Moment hierarchy for the mixed-field Ising antiferromagnet on a bond-depleted kagome lattice, J = (1, 1, 1, 1), g = 1.5, h = 0.6

Spins 1/2 with Pauli matrices X, Y, Z sit on an infinite kagome lattice with 2/9 of its bonds removed. Its 2D cell has nine sites (A1, A2, B1, B2, C, D1 to D4), and B2(1,0) is B2 shifted by (1,0) cells. Each cell's 14 bonds form four symmetry classes:
class 1, J₁ = 1: A1–B1, A1–B2, A2–B1, A2–B2(1,0) (making chains)
class 2, J₂ = 1: A1–D1, A1–D2, A2–D3(−1,1), A2–D4(0,1) (making three-site paths)
class 3, J₃ = 1: C–D1(1,0), C–D2, C–D3, C–D4 (making four-arm stars)
class 4, J₄ = 1: B1–B2, B1–B2(1,0) (making chains)
H = Σ J ZᵢZⱼ − h Σ Xᵢ − g Σ Zᵢ counts each bond once, with g = 1.5 and h = 0.6. Bound the ground-state energy per site, e.

Bounds and proved ranges are rounded outwards (lower ends down, upper ends up). Gaps and percentages come from the printed numbers.

Let z₁, z₂, z₃, z₄ be the means of ⟨ZZ⟩ over each class, x(A), x(B), x(C), x(D) those of ⟨X⟩ over each letter's sites and m(A), m(B), m(C), m(D) those of ⟨Z⟩ over each letter's sites. Then e = (4/9)z₁ + (4/9)z₂ + (4/9)z₃ + (2/9)z₄ − (2/15)x(A) − (2/15)x(B) − (1/15)x(C) − (4/15)x(D) − (1/3)m(A) − (1/3)m(B) − (1/6)m(C) − (2/3)m(D). Squares give a first bound. Products are symmetrized, so that anticommuting strings cancel, and a string outside H is bounded by ±1.
Call A1 site 0 and B1, B2, D1, D2 sites 1 to 4, with T₁ = Z₀Z₁+Z₀Z₂, T₂ = Z₀Z₃+Z₀Z₄, T₃ = X₀ and T₄ = Z₀. For V = 1.53 + T₁ + 0.17 T₂ − 0.62 T₃ − 0.57 T₄,
  0 ≤ V² = 2.3409 + 3.06 T₁ + 0.5202 T₂ − 1.8972 T₃ − 1.7442 T₄ + T₁² + 0.34 T₁T₂ − 1.24 T₁T₃ − 1.14 T₁T₄ + 0.0289 T₂² − 0.2108 T₂T₃ − 0.1938 T₂T₄ + 0.3844 T₃² + 0.7068 T₃T₄ + 0.3249 T₄².
On average T₁ = 2z₁, T₂ = 2z₂, T₃ = x(A), T₄ = m(A), T₁² = 2 + 2z₄, T₁T₂ ≤ 4, T₁T₃ = 0, T₁T₄ = 2m(B), T₂² ≤ 4, T₂T₃ = 0, T₂T₄ = 2m(D), T₃² = 1, T₃T₄ = 0 and T₄² = 1, so 6.12 z₁ + 1.0404 z₂ + 2z₄ − 1.8972 x(A) − 1.7442 m(A) − 2.28 m(B) − 0.3876 m(D) ≥ −6.5258.
Call B1 site 0 and A1, A2, B2, B2(1,0) sites 1 to 4, with T₁ = Z₀Z₁+Z₀Z₂, T₂ = Z₀Z₃+Z₀Z₄, T₃ = X₀ and T₄ = Z₀. For V = −1.33 − 0.09 T₁ − 0.21 T₂ + 0.92 T₃ + T₄,
  0 ≤ V² = 1.7689 + 0.2394 T₁ + 0.5586 T₂ − 2.4472 T₃ − 2.66 T₄ + 0.0081 T₁² + 0.0378 T₁T₂ − 0.1656 T₁T₃ − 0.18 T₁T₄ + 0.0441 T₂² − 0.3864 T₂T₃ − 0.42 T₂T₄ + 0.8464 T₃² + 1.84 T₃T₄ + T₄².
On average T₁ = 2z₁, T₂ = 2z₄, T₃ = x(B), T₄ = m(B), T₁² ≤ 4, T₁T₂ ≤ 2 + 2z₁, T₁T₃ = 0, T₁T₄ = 2m(A), T₂² ≤ 4, T₂T₃ = 0, T₂T₄ = 2m(B), T₃² = 1, T₃T₄ = 0 and T₄² = 1, so 0.5544 z₁ + 1.1172 z₄ − 2.4472 x(B) − 0.36 m(A) − 3.5 m(B) ≥ −3.8997.
Call C site 0 and D2, D3, D4, D1(1,0) sites 1 to 4, with T₁ = Z₀Z₁+Z₀Z₂+Z₀Z₃+Z₀Z₄, T₂ = X₀ and T₃ = Z₀. For V = −2.72 − 0.84 T₁ + T₂ + 0.97 T₃,
  0 ≤ V² = 7.3984 + 4.5696 T₁ − 5.44 T₂ − 5.2768 T₃ + 0.7056 T₁² − 1.68 T₁T₂ − 1.6296 T₁T₃ + T₂² + 1.94 T₂T₃ + 0.9409 T₃².
On average T₁ = 4z₃, T₂ = x(C), T₃ = m(C), T₁² ≤ 16, T₁T₂ = 0, T₁T₃ = 4m(D), T₂² = 1, T₂T₃ = 0 and T₃² = 1, so 18.2784 z₃ − 5.44 x(C) − 5.2768 m(C) − 6.5184 m(D) ≥ −20.6289.
Call D1 site 0 and A1, C(−1,0) sites 1 to 2, with T₁ = Z₀Z₁, T₂ = Z₀Z₂, T₃ = X₀ and T₄ = Z₀. For V = −1.96 − 0.68 T₁ − 0.39 T₂ + 0.49 T₃ + T₄,
  0 ≤ V² = 3.8416 + 2.6656 T₁ + 1.5288 T₂ − 1.9208 T₃ − 3.92 T₄ + 0.4624 T₁² + 0.5304 T₁T₂ − 0.6664 T₁T₃ − 1.36 T₁T₄ + 0.1521 T₂² − 0.3822 T₂T₃ − 0.78 T₂T₄ + 0.2401 T₃² + 0.98 T₃T₄ + T₄².
On average T₁ = z₂, T₂ = z₃, T₃ = x(D), T₄ = m(D), T₁² = 1, T₁T₂ ≤ 1, T₁T₃ = 0, T₁T₄ = m(A), T₂² = 1, T₂T₃ = 0, T₂T₄ = m(C), T₃² = 1, T₃T₄ = 0 and T₄² = 1, so 2.6656 z₂ + 1.5288 z₃ − 1.9208 x(D) − 1.36 m(A) − 0.78 m(C) − 3.92 m(D) ≥ −6.2266.
Multiplying by 0.06801, 0.05094, 0.01225 and 0.1402 and adding gives e ≥ −1.76815 + R, with the remainder R = −0.00002 z₁ − 0.00004 z₂ + 0.0062 z₃ + 0.0293 z₄ − 0.00431 x(A) − 0.00868 x(B) − 0.00003 x(C) + 0.00263 x(D) − 0.0057 m(A) + 0.00002 m(B) + 0.00734 m(C) − 0.01088 m(D) (rounded away from zero). Since z₁ ≤ 1, z₂ ≤ 1, z₃ ≥ −1, z₄ ≥ −1, x(A) ≤ 1, x(B) ≤ 1, x(C) ≤ 1, x(D) ≥ −1, m(A) ≤ 1, m(B) ≥ −1, m(C) ≥ −1 and m(D) ≤ 1, R ≥ −0.07515. So e ≥ −1.8433.

Any state bounds e from above. These repeat a unit along the given cell vectors, perhaps with commuting or disjoint gates on top, so that interval arithmetic can evaluate them on the infinite lattice.
optimized unit | repeated by | e ≤
nine unentangled spins | (1,0) (0,1) | −1.6833
nine spins with 14 commuting gates exp(−iθSᶻSᶻ), one a bond, in local axes | (1,0) (0,1) | −1.6847
one 14-site and one 13-site cluster | (3,0) (1,−1) | −1.6844
one 14-site and one 13-site cluster joined by three 4-site, three 3-site and one 2-site gate | (3,0) (1,−1) | −1.6848

The matrix ⟨P†Q⟩ over any list of operators is positive semidefinite in every state. A ground state averaged over symmetries keeps its energy, so entries can be equated under translations and 4 point operations, and many vanish or coincide by spin symmetries and time reversal. Optimizing over the remaining entries, or moments, is a semidefinite program, whose dual certificate is verified in interval arithmetic. Lists are centred on A1, B1, C and D1, with 1 included, and reach is the sum of an operator's sites' distances from the centre, in bonds. For example, with A1, B1, D1, B2 as sites 0 to 3, the matrix's real part includes
P \ Q | Z₀ | Z₁ | Z₂ | Z₃ | iY₀
Z₀ | 1 | z₁ | z₂ | z₁ | x(A)
Z₁ | z₁ | 1 | ⟨Z₁Z₂⟩ | z₄ | 0
Z₂ | z₂ | ⟨Z₁Z₂⟩ | 1 | ⟨Z₂Z₃⟩ | 0
Z₃ | z₁ | z₄ | ⟨Z₂Z₃⟩ | 1 | 0
iY₀ | x(A) | 0 | 0 | 0 | 1

rung | operators added (how many at each centre) | moments | e ≥ | relative gap to −1.6848 | seconds
1 | X, Y, Z to reach 1 (15+15+15+9); H's own bond strings to reach 1 (4+4+4+2) | 98 | −1.6855 | 0.042% | <0.1
2 | X, Y, Z to reach 2 (33+39+27+27); H's own bond strings to reach 4 (13+16+8+9) | 485 | −1.6854 | 0.036% | 0.1
3 | other Pauli strings on bonds to reach 2 (40+48+32+16) | 1252 | −1.6849 | 0.0059% | 0.8
4 | X, Y, Z to reach 4 (111+129+99+99); H's own bond strings to reach 6 (31+32+26+20) | 4085 | −1.6849 | 0.0059% | 25

Starting from rung 3's −1.6849, each group of operators is either dropped or extended by one shell, and the extensions' gains were used to choose rung 4:
operators | e ≥ if dropped | next reach (how many) | moments | e ≥ if extended
X, Y, Z | −1.6851 | 3 (75+75+63+51) | 2230 | −1.6849
H's own bond strings | −1.6849 | 5 (27+28+20+17) | 1666 | −1.6849
other Pauli strings on bonds | −1.6854 | not run | – | –

Rung 3 raises the −1.8433 worked out above to −1.6849, with a separate certificate that isn't printed. So −1.6849 ≤ e ≤ −1.6848. Minimizing and maximizing a mean under rung 3 and e ≤ −1.6848 bounds it too.
symmetry-averaged mean | rung 4, uncertified | best trial state | proved range
z₁ | −0.895 | −0.895 | −0.902 to −0.887
z₂ | −0.948 | −0.948 | −0.953 to −0.944
z₃ | −0.956 | −0.956 | not run
z₄ | 0.849 | 0.850 | not run
x(A) | 0.264 | 0.264 | not run
x(B) | 0.376 | 0.376 | not run
x(C) | 0.242 | 0.242 | not run
x(D) | 0.174 | 0.174 | not run
m(A) | −0.962 | −0.962 | not run
m(B) | 0.923 | 0.924 | not run
m(C) | −0.970 | −0.970 | not run
m(D) | 0.985 | 0.985 | 0.983 to 0.986
ZZ on A1–B1(−1,0) (2 steps) | −0.888 | not run | −0.896 to −0.880
ZZ on A1–A2 (2 steps) | 0.926 | not run | 0.918 to 0.934
ZZ on A1–D1(1,0) (3 steps) | −0.947 | not run | −0.953 to −0.942
ZZ on A1–A1(1,0) (3 steps) | 0.926 | not run | not run
ZZ on A1–D1(−1,0) (4 steps) | −0.947 | not run | not run

At other values of g, rung 3 and a state with commuting gates, its repeating unit and angles chosen afresh for each row, give these bounds, beside some of the rung's uncertified means:
g | e ≥ | e ≤ | relative gap | m(A) | m(B) | m(C) | m(D) | ZZ on A1–B1(−1,0)
0 | −1.2650 | −1.2575 | 0.60% | 0.00 | 0.00 | 0.00 | 0.00 | −0.46
0.5 | −1.3838 | −1.3830 | 0.058% | −0.97 | 0.74 | −0.98 | 0.97 | −0.72
1 | −1.5283 | −1.5281 | 0.013% | −0.97 | 0.87 | −0.98 | 0.98 | −0.84
2 | −1.8488 | −1.8486 | 0.011% | −0.95 | 0.95 | −0.95 | 0.99 | −0.90
2.5 | −2.0193 | −2.0191 | 0.0099% | −0.91 | 0.96 | −0.92 | 0.99 | −0.88
3.5 | −2.4100 | −2.4075 | 0.10% | −0.44 | 0.92 | −0.59 | 0.99 | −0.40